Certified bond orders and spin densities of a C₁₁H₁₁ radical with one square in the Hubbard model

The molecule is C₁₁H₁₁, with the SMILES [CH2]C1=CC(=C)C1=C(C=C)C=C. Its 11 carbons, numbered in that order, have one π orbital each, and the 11 bonds are 1–2–3–4–5, 6–7–8–9, 10–11, 2–6, 4–6 and 7–10. The Hamiltonian is H = −t Σ hᵢⱼ + U Σ nᵢ↑nᵢ↓, where hᵢⱼ = Σσ (c†ᵢσ cⱼσ + h.c.) hops along a bond. Here t = 1 and U = 1, so energies are in units of t.

Consider the lowest state of this finite lattice model with 11 π electrons and total spin S = Sᶻ = 1/2, or the equal mixture if there are several. We bound its expectation values of 12 local operators X, such as h₈₉, Sᶻ₃, n₁↑n₁↓ and S₈·S₉. A bond's order is ⟨hᵢⱼ⟩/2.

Bounds are rounded outwards (lower ones down, upper ones up). Ratios and percentages come from the printed numbers.

The Hückel levels are ±2.414, ±1.732, ±1 (twice), ±0.414 and 0, so 11 free electrons leave an open shell, with one in the orbital at 0. Atom by atom, the frontier orbital is (0.58, 0, −0.58, 0, 0.58, 0, 0, 0, 0, 0, 0) at 0. A Lanczos vector of spin 1/2 over 213,444 determinants shows that the lowest doublet has ⟨H⟩ ≤ −10.6948, against −10.4745 for the best determinant found, a correlation energy of 0.2203. So that doublet's ⟨X⟩ lies between the least and greatest values over all moments that obey its ceiling on ⟨H⟩, make ⟨A†B⟩ a positive semidefinite matrix, and have ⟨A†Z⟩ = 0 for Z = Σnᵢ − 11 and the total Sᶻ − 1/2 and S⁺. They are also invariant under particle–hole conjugation and the four permutations of the atoms that preserve H. A and B run over 1, cᵢσ, nᵢ, nᵢ↑nᵢ↓, cᵢ↑cᵢ↓ and the spins Sᵢ and the families below, together with adjoints, spin-rotated images and i ↔ j.

level | added | moments | ⟨H⟩ ≥ | room under the ceiling | room/correlation energy | seconds for all X
1 | nᵢ↓cᵢ↑ on the 11 atoms | 303 | −10.8774 | 0.1826 | 83% | 4.7
2 | Sᶻᵢcⱼ↑ + S⁻ᵢcⱼ↓ on the 11 bonds | 563 | −10.7761 | 0.0813 | 37% | 15
3 | Sᶻᵢcₖ↑ + S⁻ᵢcₖ↓ on the 13 pairs i, k two bonds apart; c†ⱼ↓cᵢ↑cᵢ↓ on the 11 bonds; c†ᵢσ cⱼσ′ and cᵢσ cⱼσ′ on the 11 bonds | 1836 | −10.7269 | 0.0321 | 15% | 160
4 | stationarity conditions, ⟨[H, A†B]⟩ = 0, true of any eigenstate, for A and B of the form cᵢ↑ or nᵢ↓cᵢ↑ | 1893 | −10.7253 | 0.0305 | 14% | 190

Each end of each interval on ⟨X⟩ has its own verified certificate.

X | free electrons | level 1 | level 2 | level 3 | level 4 | symmetry-averaged trial state
h₁₂ | 1.498 | [1.13, 1.71] | [1.24, 1.64] | [1.328, 1.577] | [1.402, 1.507] | 1.467
h₂₃ | 0.996 | [0.61, 1.23] | [0.74, 1.16] | [0.832, 1.099] | [0.919, 1.021] | 0.979
h₂₆ | 0.707 | [0.39, 1.03] | [0.50, 0.93] | [0.579, 0.845] | [0.670, 0.752] | 0.703
h₆₇ | 1.414 | [0.72, 1.66] | [1.01, 1.59] | [1.186, 1.525] | [1.270, 1.429] | 1.391
h₈₉ | 1.787 | [1.38, 1.89] | [1.54, 1.86] | [1.624, 1.817] | [1.684, 1.764] | 1.743
h₈₉ − h₂₆ | 1.080 | [0.51, 1.38] | [0.70, 1.27] | [0.836, 1.188] | [0.949, 1.079] | 1.040
Sᶻ₂ | 0.000 | [−0.17, 0.14] | [−0.13, 0.09] | [−0.079, 0.038] | [−0.043, −0.006] | −0.030
Sᶻ₃ | 0.167 | [−0.16, 0.39] | [−0.05, 0.34] | [0.053, 0.295] | [0.101, 0.252] | 0.192
n₁↑n₁↓ | 0.222 | [0.065, 0.252] | [0.106, 0.219] | [0.129, 0.201] | [0.147, 0.186] | 0.170
n₇↑n₇↓ | 0.250 | [0.09, 0.34] | [0.151, 0.281] | [0.178, 0.256] | [0.197, 0.241] | 0.219
S₂·S₆ | −0.047 | [−0.56, 0.56] | [−0.159, 0.013] | [−0.109, −0.017] | [−0.103, −0.022] | −0.056
S₈·S₉ | −0.299 | [−0.58, 0.58] | [−0.453, −0.284] | [−0.4207, −0.3174] | [−0.3809, −0.3548] | −0.3717

Level 1 proves that bond 8–9 has a higher order than 2–6. Level 2 proves that the interaction lowers ⟨n₁↑n₁↓⟩. Level 3 proves that the interaction lowers ⟨S₈·S₉⟩. Level 4 proves that the spin density on atom 2 is negative. Subtracting level 4's intervals of h₈₉ and h₂₆ would give [0.932, 1.094], 1.25 times as wide as bounding the difference itself. Stationarity narrows the intervals by 12% for S₂·S₆ up to 75% for S₈·S₉.

A worse trial state raises the ceiling. At level 3 the interval for h₂₆ then grows like this:

ceiling raised by | room | interval | width/√room
0 | 0.0321 | [0.579, 0.845] | 1.5
0.03 | 0.0621 | [0.523, 0.893] | 1.5
0.1 | 0.1321 | [0.431, 0.968] | 1.5
0.5 | 0.5321 | [0.125, 1.178] | 1.4

From the first row to the third, the width goes as the room to the power 0.50, near the ½ expected if the least energy at fixed ⟨X⟩ is quadratic in ⟨X⟩.